Ground state of 27 particles with the Yukawa repulsion exp(−r)/r on an oblate spheroid

27 identical classical particles lie on the spheroid ρ² + (z/0.5)² = 1 (ρ is the distance from the z axis). Each of the 351 pairs adds v = exp(−r)/r, with r the straight-line distance. Enclose the lowest energy E₀ over all configurations.

Bounds are rounded outwards (lower ones down, upper ones up). Gaps come from the printed bounds, and shares of the gap are rounded so that they add up.

The tangent in r² at r = 1.44 gives v ≥ 0.36526 − 0.096803r² (rounded outwards). All points lie in a ball of squared radius 1, so Σ_pairs r² ≤ 729, and E₀ ≥ 57.6. A regular 27-gon at ρ = 1 has the distances 0.232, 0.461, 0.684, 0.898, 1.099, 1.286, 1.455, 1.604, 1.732, 1.836, 1.916, 1.97, 1.997. Unrounded, they give v = 3.415, 1.367, 0.7376, 0.4540, 0.3032, 0.2151, 0.1605, 0.1253, 0.1021, 0.08679, 0.07683, 0.07083, 0.06801, so E₀ ≤ 194.0.

The best of 600 numerical descents (point group C1), with its particles grouped by place on the meridian, and with distances and energies from the unrounded positions:
particles | ρ | z | azimuths φ (°) | nearest r | Σv within
1 | 0.003 | 0.5 | 347 | 0.679 | 0
6 | 0.66 to 0.68 | 0.37 | 30 89 150 212 272 331 | 0.52 to 0.54 | 6.718
13 | 0.997 | −0.04 to 0.04 | 0 28 56 84 112 139 166 193 220 247 275 303 332 | 0.47 to 0.5 | 28.309
6 | 0.66 to 0.68 | −0.37 | 0 59 119 181 243 302 | 0.52 to 0.54 | 6.718
1 | 0.003 | −0.5 | 347 | 0.679 | 0
Pairs between rows add 4.399 (1 with 2), 3.817 (1 with 3), 1.816 (1 with 4), 0.368 (1 with 5), 30.648 (2 with 3), 11.267 (2 with 4), 1.816 (2 with 5), 30.648 (3 with 4), 3.817 (3 with 5), 4.399 (4 with 5). The total, verified and rounded up, gives E₀ ≤ 134.74.

Let K(x, x′) = Σ_m K_m(s, s′) cos m(φ − φ′), s being the place on the meridian. If each K_m is a positive semidefinite form in a few functions of s, then Σ_ij K, with i = j included, is a sum of squares. Subtracting it and sharing the one-body terms among the pairs gives E₀ ≥ 351 min [v − 2K(x, x′) + W(x) + W(x′)] with W = −K(x, x)/26. With functions adapted to the trial configuration above, a semidefinite program picks K at sampled positions, and the minimum is then bounded rigorously on small cells that cover all positions. Its dual, the relaxed optimum, is a pair distribution that no configuration need have. The table gives its (uncertified) particle count and mean z in zones cut midway between the rows above. Gaps are relative to 27a|v′(a)| = 47.5, with a = 0.515 the median nearest distance.
functions for m = 0, 1, … | relaxed optimum | lower bound | gap | seconds
4 3 1 1 1 | 1.98 at 0.5, 1.58 at 0.33, 20 at ≈0, 1.45 at −0.34, 1.99 at −0.5 | 115.3 | 41% | 6.1
6 4 3 2 1 1 1 | 0.3 at 0.49, 4.68 at 0.42, 17.07 at ≈0, 4.58 at −0.41, 0.37 at −0.49 | 127.28 | 16% | 7.1
8 6 5 4 4 3 2 1 1 1 | 0.45 at 0.5, 5.61 at 0.39, 14.9 at ≈0, 5.58 at −0.39, 0.46 at −0.5 | 133.53 | 2.5% | 8.8
11 9 8 7 6 6 5 4 3 3 2 1 1 | 0.99 at 0.5, 5.89 at 0.37, 13.25 at ≈0, 5.88 at −0.37, 0.99 at −0.5 | 134.61 | 0.27% | 18
13 12 10 9 9 8 7 6 5 5 4 3 2 2 1 1 1 | 0.99 at 0.5, 5.91 at 0.37, 13.2 at ≈0, 5.91 at −0.37, 0.99 at −0.5 | 134.62 | 0.25% | 25

A harmonic costs nothing on a thin ring where its own sum vanishes. On the trial's largest row, the unrounded angles give Σ_ij cos m(φ − φ′) = 0.03, 1×10⁻⁵, 3×10⁻⁵, 2×10⁻⁶, 4×10⁻⁸, 0, 0, 6×10⁻⁹, 2×10⁻⁷, 0.0001, 0.02, 3.92, 159.75, 5.31 for m = 1 to 14. Of the best kernel's gap of 0.12 (with shares from unrounded values), 24% is the trial's Σ_ij K, led by m = 6 (8%), m = 1 (8%) and m = 7 (7%). Passing from sampled positions to whole cells loses 60%, and the rest is pairs above the minimum.

The number n of particles with |z| < 0.5 cos(π/8) ≈ 0.462 is 25 in the trial and 25.02 in the best kernel's relaxed optimum. Once n is fixed, pairs with two, one or no particles there can have separate minima. For n = 25 a new kernel gives 300 × 0.38353 + 50 × 0.38378 + 1 × 0.38337 ≥ 134.63. One more kernel is made for n = 0 to 24 together and one for n = 26 to 27 together (96 s in all), and each n takes the best bound from any kernel, the earlier ones included:
n | E, at least
0 to 22 | 134.96
23 | 134.85
24 | 134.73
25 | 134.63
26 | 134.76
27 | 134.89
Bounds above 134.74 rule out all but n = 24 and 25 for a ground state. In all, 134.63 ≤ E₀ ≤ 134.74, a gap of 0.23% against the tangent's 162%.